Glauber dynamics of the Ising model with mixed couplings in a field on the rectangular lattice

Every site of the rectangular lattice (each site has 2 horizontal bonds and 2 vertical bonds) has a spin + or −. A configuration's weight has a factor 6/5 per horizontal bond with equal spins, 2/5 per vertical bond with equal spins and 5 per +. At rate 1 each site is redrawn given the rest. Bound the generator's least nonzero decay rate Δ, for all large periodic systems whose sides are multiples of 6 cells.

All bounds and ranges are rounded outwards (lower limits down, upper ones up). The percentage width comes from the printed bounds.

Dobrushin's bound. A one-site difference between two coupled copies heals at rate 1. It spreads to a neighbour no faster than its influence, the total variation by which it changes that neighbour's law. So Δ ≥ 1 − Σ influence. Throughout, outside neighbours are treated as independent, even if shared or adjacent, which only adds cases. A site's law, as one neighbour (the partner) changes, with one row for each value of its odds:
other neighbours | odds +:− without the partner | P(+) if the partner is +, − | influence (decimals rounded up)
horizontal bond:
horizontal +, vertical ++ | 24:25 | 144/269, 4/9 | 220/2421
horizontal +, vertical +− | 6:1 | 36/41, 5/6 | 11/246
horizontal +, vertical −− | 75:2 | 45/46, 125/129 | 55/5934
horizontal −, vertical ++ | 2:3 | 4/9, 5/14 | 11/126
horizontal −, vertical +− | 25:6 | 5/6, 125/161 | 55/966
horizontal −, vertical −− | 625:24 | 125/129, 3125/3269 | 0.0131
vertical bond:
horizontal ++, vertical + | 72:25 | 144/269, 36/41 | 0.3428
horizontal ++, vertical − | 18:1 | 36/41, 45/46 | 189/1886
horizontal +−, vertical + | 2:1 | 4/9, 5/6 | 7/18
horizontal +−, vertical − | 25:2 | 5/6, 125/129 | 35/258
horizontal −−, vertical + | 25:18 | 5/14, 125/161 | 135/322
horizontal −−, vertical − | 625:72 | 125/161, 3125/3269 | 0.1796
With the largest influences rounded up, 1 − (2·0.0909 + 2·135/322) is about −0.020, so it fails.

Pairs. Minus the generator is a sum H of projectors hₓ = 1 − (conditional average over site x), which commute unless adjacent, so H² ≥ H + Σ{h,h′} over bonds. Also {h,h′} ≥ −c(h + h′), with c the two sites' maximal correlation given the rest. The largest distinct values:
bond | their odds without each other | joint weights | c²
horizontal | 24:25, 24:25 | [[576,500], [500,625]] | 110000²/(1076·1125·1076·1125) = 0.00826
vertical | 25:18, 25:18 | [[625,1125], [1125,324]] | 1063125²/(1750·1449·1750·1449) = 18225/103684
So the largest c on each bond equals the largest influence, and this gains nothing on Dobrushin.

The coefficient of h may depend on the other sites, which h leaves alone. An exact check shows {h,h′} + ah + a′h′ ≥ 0 with these a, listed by the site's odds without its partner, for partner +, −:
vertical bond: 72:25 → 0.29, 0.578; 625:72 → 0.168, 0.394; 18:1 → 0.095, 0.321; 25:2 → 0.126, 0.412; 25:18 → 0.332, 0.559; 2:1 → 0.311, 0.598
horizontal bond: 24:25 → 0.113, 0.071; 75:2 → 0.083, −0.032; 25:6 → 0.062, 0.04; 625:24 → 0.014, 0.009; 6:1 → 0.067, 0.02; 2:3 → 0.113, 0.071
Over its bonds, a site's a add up, for example, to 2·0.29 + 2·0.113 = 0.806 amid horizontal ++, vertical ++; 0.578 + 0.095 + 2·0.067 = 0.807 amid horizontal ++, vertical +−; 2·0.311 + 0.071 + 0.113 = 0.806 amid horizontal +−, vertical ++; 0.126 + 0.598 + 0.062 + 0.02 = 0.806 amid horizontal +−, vertical +−; 2·0.321 + 2·0.083 = 0.808 amid horizontal ++, vertical −−; 2·0.412 − 0.032 + 0.014 = 0.806 amid horizontal +−, vertical −−; 2·0.332 + 2·0.071 = 0.806 amid horizontal −−, vertical ++; 0.168 + 0.559 + 2·0.04 = 0.807 amid horizontal −−, vertical +−. The largest possible sum is 0.808, so Δ ≥ 0.192.

Clusters. A semidefinite program shares the products in H² among the bonds and the connected sets of k sites, so that each set's Σb{h,h′} + Σah is ≥ 0 for every boundary. Then Δ ≥ 1 − Σa, summed over the sets that contain a site.
k | shapes | boundary cases | Δ ≥ (each a constant) | Δ ≥ (each a depends on the neighbours) | unknowns in the latter | seconds
2 | 2 | 42 | fails (≈ −0.020) | 0.195 | 24 | 0.03
3 | 3 | 312 | 0.124 | 0.243 | 113 | 0.6
4 | 9 | 2428 | 0.180 | 0.273 | 359 | 29
Without the positive products of non-neighbours, k = 4 gives 0.234.

Upper bound. Δ ≤ ⟨H²⟩/⟨H⟩ for any test function. Take Σεₓuₓ, with u = 1, −1 on +, − and ε changing sign across vertical bonds only. With dₓ = hₓuₓ, the ratio is 1 + 2Σ_bonds Re(ε*ε′)⟨dd′⟩/Σ_sites |ε|²⟨d²⟩. Each average lies between its extremes over all boundary conditions of a surrounding patch:
patch | ⟨d²⟩ | ⟨dd′⟩ horizontal | ⟨dd′⟩ vertical | Δ ≤
8 sites (0.02 s) | 0.502 to 0.912 | −0.0765 to −0.0233 | 0.122 to 0.272 | 0.682
10 sites (0.03 s) | 0.536 to 0.908 | −0.076 to −0.0262 | 0.137 to 0.271 | 0.641
14 sites (0.05 s) | 0.566 to 0.801 | −0.0661 to −0.0309 | 0.153 to 0.268 | 0.541
20 sites (0.7 s) | 0.585 to 0.761 | −0.055 to −0.0328 | 0.161 to 0.22 | 0.491
Per cell, the last is 1 + (−2·0.0328 − 2·0.161)/(0.761). So 0.273 ≤ Δ ≤ 0.491, a width of 44% of the upper bound.